Is there a bond in the 4dδg state of Li₂⁵⁺?

An electron in ℝ³ has H = −½Δ − 3/r_A − 3/r_B in atomic units, with A and B fixed R apart. In ξ = (r_A+r_B)/R and η = (r_B−r_A)/R, the level that becomes 4d in the united atom, 4dδg, has axial angular momentum m = 2, one node in ξ and no node in η. With its energy E(R), does W = E + 9/R have a well, or dip under its limit at infinite R?

Bounds are rounded outwards (lower ones down, upper ones up), with distances after "good to" rounded up. The percentage and the limit on t come from the printed numbers, and are rounded down.

At large R, 4dδg becomes the symmetric pair of n = 4 parabolic states with n₁ = 1, n₂ = 0, at −9/32. There W ≈ −9/32 + 6/R + 6/R² + 24/R³ (uncertified), which repels at long range through the charges 3 and 2 of the fragments.

With E = −2p²/R², 2r_Ar_B(H−E) is the sum of X = −∂(ξ²−1)∂ + 4/(ξ²−1) + p²(ξ²−1) − 6Rξ on ξ > 1 and Y = −∂(1−η²)∂ + 4/(1−η²) + p²(1−η²) on |η| < 1. X's second eigenvalue α and Y's lowest β grow with p and cancel at the level, so 4dδg lies above a trial energy exactly when α + β > 0 there. On Laguerre and Legendre series, X and Y are diagonal plus a sum of squares. Dropping the squares beyond a cut gives exact floors under α and β, and zeroing the coefficients beyond it gives ceilings. At R = 120, cuts at N Laguerre and L Legendre terms of the right parity give:
N | L | W ≥ | W ≤ | above −9/32?
3 | 7 | −0.3724 | −0.2091 | undecided
3 | 8 | −0.3110 | −0.2208 | undecided
3 | 9 | −0.2623 | −0.2270 | yes
3 | 10 | −0.2387 | −0.2296 | yes
3 | 11 | −0.2325 | −0.2305 | yes
3 | 12 | −0.2312 | −0.2307 | yes

By the virial theorem the product RE falls as R grows, with slope −⟨−½Δ⟩. So a floor under E at R keeps W ≥ −9/32 inwards as far as (RE + 9)/(−9/32). From R = 120:
E(120) ≥ −0.306, so RW ≥ 120×(−0.306) + 9 = −27.72, good to 99.
E(99) ≥ −0.311, so RW ≥ 99×(−0.311) + 9 = −21.789, good to 78.
E(78) ≥ −0.319, so RW ≥ 78×(−0.319) + 9 = −15.882, good to 57.
E(57) ≥ −0.332, so RW ≥ 57×(−0.332) + 9 = −9.924, good to 36.
E(36) ≥ −0.36, so RW ≥ 36×(−0.36) + 9 = −3.96, good to 15.
E(15) ≥ −0.456, so RW ≥ 15×(−0.456) + 9 = 2.16, which isn't negative.
These 6 steps (40 ms) prove W ≥ −9/32 for all R ≤ 120. They exclude neither a well above −9/32 nor one beyond 120. The 6/R alone would allow steps of 6/(9/32) ≈ 21.3; the first is 21, and the shortest but the last 21.

At R = 120, E ≤ −0.30582 lies at least 0.0245 under −9/32, which is at least 32.6% of the repulsion 9/120. Multiplying both charges by t and dividing R by t multiplies E by t² and the repulsion by t³, so 4dδg would dip under its limit for t < 0.326.